Closed-form bounds for [6]dendralene in the Hubbard model

The molecule is C₁₂H₁₄, with the SMILES C=CC(=C)C(=C)C(=C)C(=C)C=C. Its 12 carbons, numbered in that order, have one π orbital each, and the 11 bonds are 1–2–3–4, 5–6, 7–8, 9–10, 11–12, 3–5, 5–7, 7–9 and 9–11. The Hamiltonian is H = −t Σ hᵢⱼ + U Σ nᵢ↑nᵢ↓, where hᵢⱼ = Σσ (c†ᵢσ cⱼσ + h.c.) hops along a bond. Here t = 1 and U = 3, so energies are in units of t.

We bracket E₀, the lowest energy of this finite lattice model with 12 π electrons, from the bond graph and its spectrum. Working figures are rounded, while bounds come from interval arithmetic.

Bounds are rounded outwards (lower ones down, upper ones up), and working figures to the nearest. Gaps and percentages come from the printed bounds, and a percentage after “at least” is rounded down.

The graph is bipartite, with the six atoms 1, 3, 6, 7, 10 and 11 on one sublattice and six on the other, so by Lieb's theorem the ground state has spin 0. Its adjacency matrix A has no zero eigenvalues, and the eigenvalues are ±x, where y = x² solves y⁶ − 11y⁵ + 41y⁴ − 63y³ + 41y² − 11y + 1 = 0. So x = 2.2470, 1.8019, 1.2470, 0.8019, 0.5550 and 0.4450. Dropping the repulsion gives E₀ ≥ −2Σx ≥ −14.196.

At half filling the repulsion equals 1.5Σ(nᵢ − 1)². Give each atom all of its repulsion and half of each hop. Its d neighbours act as one orbital with hopping √d/2, so that star's lowest energy is 0.75 − √(0.5625 + d). With six of degree 1, two of degree 2 and four of degree 3, E₀ ≥ −6×0.5000 − 2×0.8508 − 4×1.1375 = −9.2516.

Langer and Mattis's bound splits H − 9 by spin, into two copies of Tσ + 0.75Σsᵢ(nᵢσ − ½), where Tσ is one spin's hopping and sᵢ = 2nᵢ,−σ − 1 = ±1 is conserved. With s the diagonal matrix of those signs, each is at least −½tr√(A² + 0.5625 − 0.75(As + sA)). Changing sign on one sublattice reverses only the last term, so by concavity it can be dropped:
E₀ ≥ 9 − tr√(A² + 0.5625) ≈ 9 − 2(2.3689 + 1.9518 + 1.4552 + 1.0980 + 0.9330 + 0.8721) = −8.3580, and the certified bound is E₀ ≥ −8.358.

Counting closed walks avoids the eigenvalues. From tr A² = 22, Jensen's inequality gives E₀ ≥ 9 − 12√(11/6 + 0.5625) ≥ −9.575. The graph has 11 bonds, 14 two-bond paths, 16 three-bond paths and four three-armed stars, so tr A⁴ = 2×11 + 4×14 = 78 and tr A⁶ = 2×11 + 12×14 + 6×16 + 12×4 = 334. The Gauss rule with these moments of y = x² has nodes at the roots of 113y² − 573y + 316, 0.6297 and 4.4411, with weights 8.2104 and 3.7896. It can only overestimate √(y + 0.5625), whose fourth derivative is negative, so E₀ ≥ −8.442, which recovers 93% of the 1.217 that Jensen lost.

For upper bounds, let the two spins fill the negative levels of −A with opposite staggered potentials ±Δ. At Δ = 1, with ω = √(x² + Δ²), each eigenvalue ±x contributes −x²/ω to the hopping energy and Δ/ω to the total staggered moment.

x | eigenvalues | ω | x²/ω | Δ/ω
2.2470 | 2 | 2.4595 | 2.0529 | 0.4066
1.8019 | 2 | 2.0608 | 1.5755 | 0.4852
1.2470 | 2 | 1.5984 | 0.9729 | 0.6256
0.8019 | 2 | 1.2818 | 0.5017 | 0.7802
0.5550 | 2 | 1.1437 | 0.2693 | 0.8744
0.4450 | 2 | 1.0945 | 0.1809 | 0.9137

The hopping energy is −11.1064, and the moment per atom is m = 0.68095. Each atom's double occupancy is (1 − mᵢ²)/4, and uneven moments only lower the total, so this spin-density wave's repulsion is at most 9(1 − m²) ≈ 4.8268, and E₀ ≤ −6.279. A self-consistent unrestricted determinant reaches −6.385, with |n↑ − n↓| = 0.80 (4, 6, 8, 10), 0.77 (1, 12), 0.62 (2, 11), 0.54 (5, 7) and 0.53 (3, 9) on the atoms in brackets.

The free determinant Φ can also be mixed with Σ(nᵢ↑ − ½)(nᵢ↓ − ½)Φ. Φ's bond orders pᵢⱼ = (sign A)ᵢⱼ are 0.906 (1–2), 0.413 (2–3), 0.825 (3–4), 0.377 (3–5), 0.836 (5–6) and 0.383 (5–7) up to symmetry. Before rounding, they have Σp⁴ = 3.4947 over all pairs and Σp³ = 4.0859 over bonds. By Wick's theorem the new state has norm² v = (12 + 2×3.4947)/16 = 1.1868, and lies (14.1956 + 2×4.0859)/(4v) = 4.7117 above Φ. This two-state mixture has about −5.1956 + 2.35585 − √(2.35585² + 9v), and gives E₀ ≤ −6.868.

A product of singlets puts the two-electron ground state on 1–2, 3–4, 5–6, 7–8, 9–10 and 11–12 (1.5 − √6.25 = −1.0000 each). The other five bonds average to zero, so E₀ ≤ −6.000.

With the two-state mixture, −8.358 ≤ E₀ ≤ −6.868, a gap of 22% of that state's binding energy from separate atoms. A Lanczos vector over 853,776 determinants reaches −7.684, so at least 54% of that gap is on the upper side. The ground state is also a trial state at any other U′, with energy E₀ + (U′ − 3)D, where D = Σ⟨nᵢ↑nᵢ↓⟩. Langer and Mattis's bound is −10.616 at U′ = 1.5 and −5.724 at U′ = 6, so (−5.724 + 7.684)/3 ≤ D ≤ (−7.684 + 10.616)/1.5. The mean double occupancy D/12 therefore lies between 0.054 and 0.163.